Cutting a C₂₀H₁₄ hydrocarbon with four hexagons into fragments: lower bounds in the extended Hubbard model

The molecule is C₂₀H₁₄, with the SMILES C=CC1=CC2=C3C(=C)C=CC4=C3C(=CC=C4)C=C2C=C1. Its 20 carbons, numbered in that order, have one π orbital each, and the 23 bonds are 1–2–…–8, 9–10–…–16, 17–18–19–20, 3–20, 5–18, 6–12, 7–9, 11–16 and 13–17. The Hamiltonian is H = −t Σ hᵢⱼ + U Σ nᵢ↑nᵢ↓ + V Σ (nᵢ − 1)(nⱼ − 1), where hᵢⱼ = Σσ (c†ᵢσ cⱼσ + h.c.) hops along a bond. Here t = 1, U = 6 and V = 1.5 on the bonds, so energies are in units of t.

We bound E₀, the lowest energy of this finite lattice model with 20 π electrons, using interacting pieces of at most six atoms.

Bounds are rounded outwards (lower ones down, upper ones up, after a tiny safety margin that can shift even round values). Gaps and percentages come from the printed numbers.

From above, the best determinant found, which breaks spin symmetry with |n↑ − n↓| up to 0.91, gives −9.395 and a matrix-product state of bond dimension 300 gives E₀ ≤ −11.467, with a hopping energy of −20.0. For a lower bound, put xᵢ = nᵢ − 1 and qᵢ = xᵢ²/2. Since Σxᵢ = 0, the on-site terms equal 6Σqᵢ. If H is cut into pieces, E₀ is at least the sum of their lowest eigenvalues, each taken over all electron numbers N and spins S (Anderson's bound).

Start with the bonds. Each term is shared equally among those of the 23 pieces that contain it. Like pieces share a row.

piece | how many | N, S | energy ≥
−h₁₂ + 6q₁ + 3q₂ + (3/2)x₁x₂ | 1 | 2, 0 | −1.0001
−h₂₃ + 3q₂ + 2q₃ + (3/2)x₂x₃ | 11 | 2, 0 | −1.5616
−h₅₆ + 2(q₅ + q₆) + (3/2)x₅x₆ | 6 | 2, 0 | −1.7656
−h₇₈ + 2q₇ + 6q₈ + (3/2)x₇x₈ | 1 | 2, 0 | −1.1085
−h₉,₁₀ + 3(q₉ + q₁₀) + (3/2)x₉x₁₀ | 4 | 2, 0 | −1.3861

So E₀ ≥ −1.0001 − 11×1.5616 − 6×1.7656 − 1.1085 − 4×1.3861 = −35.4242. The pieces' ground states disagree: ⟨q₇⟩ is 0.117 in {7, 8} but 0.219 in {6, 7} (the trial state has 0.105). Moving a little of a term to the piece where it contributes the higher energy raises the sum.

The next table tunes the shares, then adds a free-electron piece that spans the whole graph (its minimum is −Σ|one-electron levels|), and then lets overlapping pieces trade terms Sᵢ·Sⱼ, xᵢxⱼ and longer hops that cancel in the sum. A piece that lies inside a larger one is dropped. A linking piece is a bond that those rings miss, with its neighbours if that makes at most six.

pieces | how many | atoms in each | equal | tuned | free piece | trades | gap/hopping energy | seconds
bonds | 23 | 2 | −35.43 | −34.99 | −23.72 | −23.72 | 61% | 3.6
stars (an atom and its neighbours) | 18 | 3–4 | −18.37 | −14.37 | −14.37 | −14.26 | 14% | 5.0
connected triples | 34 | 3 | −21.32 | −17.78 | −17.30 | −17.24 | 29% | 12
hexagons with linking pieces | 6 | 4–6 | −16.18 | −15.08 | −14.98 | −14.87 | 17% | 12
connected sets of four | 58 | 4 | −20.63 | −14.11 | −14.11 | −13.70 | 11% | 88
bonds with all their neighbours | 21 | 4–6 | −17.74 | −13.50 | −13.50 | −13.08 | 8.1% | 93

For the bonds with all their neighbours, the three steps remove 68%, 0% and 7% of the equal shares' gap. The stars end above the hexagons with linking pieces, although the latter have up to six atoms.

Here is a whole certificate on the hexagons with linking pieces, with the shares from the column “tuned” rounded. A piece's slack is its mean in the trial state less its bound.

piece | copies | N, S | energy ≥ | slack
−(h₁₂ + h₂₃) − 0.4h₃₄ − 0.5h₃,₂₀ + 6(q₁ + q₂) + 5.1q₃ + 0.6q₂₀ + 1.5(x₁x₂ + x₂x₃) + 0.8x₃x₄ + 0.9x₃x₂₀ | 1 | 4, 0 or 6, 0 | −1.706 | 0.161
−0.6(h₃₄ + h₅,₁₈) − 0.5h₃,₂₀ − (h₄₅ + h₁₈,₁₉ + h₁₉,₂₀) + 0.9q₃ + 6(q₄ + q₁₉) + 2.7q₅ + 3.2q₁₈ + 5.4q₂₀ + 0.7(x₃x₄ + x₅x₁₈) + 0.6x₃x₂₀ + 1.5(x₄x₅ + x₁₈x₁₉ + x₁₉x₂₀) | 1 | 6, 0 | −3.085 | 0.708
−(h₅₆ + h₁₃,₁₇ + h₁₇,₁₈) − 0.4(h₅,₁₈ + h₁₂,₁₃) − 0.9h₆,₁₂ + 3.3q₅ + 4.7q₆ + 2.5q₁₂ + 2.9q₁₃ + 6q₁₇ + 2.8q₁₈ + 1.5(x₅x₆ + x₁₃x₁₇ + x₁₇x₁₈) + 0.8(x₅x₁₈ + x₆x₁₂) + x₁₂x₁₃ | 1 | 6, 0 | −3.408 | 1.200
−0.8h₆₇ − h₇₈ − 0.6h₇₉ + 0.2q₆ + 6.1q₇ + 6q₈ + 0.4q₉ + 1.5(x₆x₇ + x₇x₈) + x₇x₉ | 1 | 4, 1 | −1.551 | 0.289
−0.2h₆₇ − 0.1h₆,₁₂ − 0.4(h₇₉ + h₁₁,₁₂) − (h₉,₁₀ + h₁₀,₁₁) + 1.1q₆ − 0.1q₇ + 5.6q₉ + 6q₁₀ + 2.9q₁₁ + 1.4q₁₂ + 0.7(x₆x₁₂ + x₁₁x₁₂) + 0.5x₇x₉ + 1.5(x₉x₁₀ + x₁₀x₁₁) | 1 | 6, 0 | −1.976 | 0.551
−0.6(h₁₁,₁₂ + h₁₂,₁₃) − (h₁₁,₁₆ + h₁₃,₁₄ + h₁₄,₁₅ + h₁₅,₁₆) + 3.1(q₁₁ + q₁₃) + 2.1q₁₂ + 6(q₁₄ + q₁₅ + q₁₆) + 0.8x₁₁x₁₂ + 1.5(x₁₁x₁₆ + x₁₃x₁₄ + x₁₄x₁₅ + x₁₅x₁₆) + 0.5x₁₂x₁₃ | 1 | 6, 0 | −3.372 | 0.722

So E₀ ≥ −1.706 − 3.085 − 3.408 − 1.551 − 1.976 − 3.372 = −15.098. The slacks add up to 3.631, which is this certificate's gap, and 33% of that lies in the piece on {5, 6, 12, 13, 17, 18}. The best entry in the table of all the cuts gives −13.08 ≤ E₀ ≤ −11.467.